Relaxation rate of a birth–death process with pairwise autocatalysis

A count n = 0, 1, 2, … rises by one at rate b(n) = 12 + 2n + 2n(n − 1) (inflow + division + pairwise autocatalysis) and falls by one at rate d(n) = 0.05n(n − 1)(n − 2) + 16n²/(n² + 4) (three-body loss + sigmoidal predation). Bound the generator's gap Δ, with no cut-off on n.

Bounds are rounded outwards (lower ones down, upper ones up), and the constant B in Hardy's inequality is rounded up. Percentages come from the printed bounds.

For any observable f, the differences f(n+1) − f(n) decay under a tridiagonal matrix whose row n is −d(n), a(n) = b(n) + d(n+1), −b(n+1). Constants drop out, so its lowest level is Δ. A positive trial vector with successive ratios v(n) gives Chen's Barta-type bound Δ ≥ inf κ(n), κ = a(n) − d(n)/v(n−1) − b(n+1)v(n).
With v = 1, κ = (3n⁶ − 77n⁵ − 179n⁴ − 803n³ − 964n² + 580n + 480)/[20(n² + 2n + 5)(n² + 4)], and runs 1.2, −1.2, −6.62, −11.4, −441/29, −18.4, −21.1, −23.4, −432/17, −27.1, −28.4, −29.4, −30.1, −30.6, …. Its least value is further out, at n = 14, and gives no bound.

From π(n+1)/π(n) = b(n)/d(n+1), the equilibrium π runs 3.1×10⁻¹³, 1.2×10⁻¹², 2.0×10⁻¹², 3.6×10⁻¹², 7.6×10⁻¹², 2.0×10⁻¹¹, 6.1×10⁻¹¹, 2.0×10⁻¹⁰, 7.0×10⁻¹⁰, 2.4×10⁻⁹, 8.2×10⁻⁹, 2.7×10⁻⁸, 8.3×10⁻⁸, 2.5×10⁻⁷, 6.9×10⁻⁷, 1.8×10⁻⁶, 4.6×10⁻⁶, 0.000011, 0.000025, 0.000053, 0.00011, 0.00021, …, with median 41. Hardy's inequality gives Δ ≥ 1/(4B), where B is the largest product of a tail's probability and the resistance Σ1/(πb) between it and the median. From the unrounded π, the largest on each side are 1.464×10⁻¹² × 9.992×10¹⁰ for n ≤ 1 and 0.2334 × 0.02372 for n ≥ 46. So Δ ≥ 1/(4 × 0.147) ≥ 1.70.

To force κ ≥ x, take p(n) = b(n+1)v(n) from the pivots p(n) = a(n) − x − b(n)d(n)/p(n−1). Long values of b, d and a are shown to five digits, but used unrounded:
n | b | d | a | p at x = 4.5, rounded down | at 4.6, up
0 | 12 | 0 | 15.2 | 10.7 | 10.6
1 | 14 | 3.2 | 22 | 13.3 | 13.2
2 | 20 | 8 | 4079/130 | 14.8 | 14.7
3 | 30 | 1479/130 | 44 | 16.4 | 16.2
4 | 44 | 14 | 1763/29 | 18.7 | 18.2
5 | 62 | 487/29 | 82.4 | 22.2 | 20.6
6 | 84 | 20.4 | 109.29 | 27.6 | 21.6
7 | 110 | 2681/106 | 12058/85 | 36.5 | 8.46
8 | 140 | 2708/85 | 15338/85 | 53.7 | −351
9 | 174 | 3438/85 | 2930/13 | 89.8 | –
10 | 212 | 668/13 | 276.988 | 151 | –
11 | 254 | 64.988 | 12416/37 | 221 | –
12 | 300 | 3018/37 | 401.43 | 286 | –
13 | 350 | 101.43 | 474.88 | 346 | –
14 | 404 | 124.88 | 556.22 | 405 | –
15 | 462 | 152.22 | 41974/65 | 467 | –
16 | 524 | 11944/65 | 743.78 | 533 | –
17 | 590 | 219.78 | 850.60 | 602 | –
18 | 660 | 260.60 | 966.52 | 676 | –
19 | 734 | 306.52 | 1091.8 | 754 | –
20 | 812 | 357.84 | 1226.9 | 836 | –
21 | 894 | 414.86 | 83684/61 | 923 | –
22 | 980 | 29150/61 | 1527.2 | 1015 | –
23 | 1070 | 547.18 | 1693.1 | 1111 | –
24 | 1164 | 623.09 | 1869.9 | 1212 | –
25 | 1262 | 705.90 | 2057.9 | 1318 | –
26 | 1364 | 67652/85 | 2257.4 | 1429 | –
27 | 1470 | 893.41 | 2468.7 | 1545 | –
28 | 1580 | 998.72 | 2692.1 | 1666 | –
29 | 1694 | 1112.1 | 2927.9 | 1792 | –
30 | 1812 | 1233.9 | 3176.4 | 1924 | –
31 | 1934 | 1364.4 | 3437.9 | 2061 | –
32 | 2060 | 1503.9 | 3712.7 | – | –
As p(31) ≥ b(32), continue with v = 1. Then κ(32 + j) − 4.5 ≥ (3j⁶ + 499j⁵ + 33491j⁴ + 1142185j³ + 20205682j² + 161886196j + 321433944)/[20(j² + 66j + 1093)(j² + 64j + 1028)] ≥ 0, so Δ ≥ 4.5. The pivot −351 shows that a finite block has a level at or below 4.6, so Δ ≤ 4.6.

The same two tests, with x optimized:
pivots kept | tail v | Δ ≥ | Δ ≤ | width over the best upper bound | seconds
2 | 1 | none | 11.1 | – | 0.2
4 | 1 | none | 6.59 | – | 0.2
6 | 1 | none | 4.92 | – | 0.2
9 | 1 | none | 4.550 | – | 0.2
11 | 1 | none | 4.538 | – | 0.2
13 | 1 | none | 4.536 | – | 0.2
15 | 1 | none | 4.536 | – | 0.2

So 4.5 ≤ Δ ≤ 4.536, a width of 0.79% of the upper bound. Hardy reaches 37% of that bound. The test function n has ⟨b⟩/Var n ≈ 3449/40.3, about 18.9 times that bound (uncertified).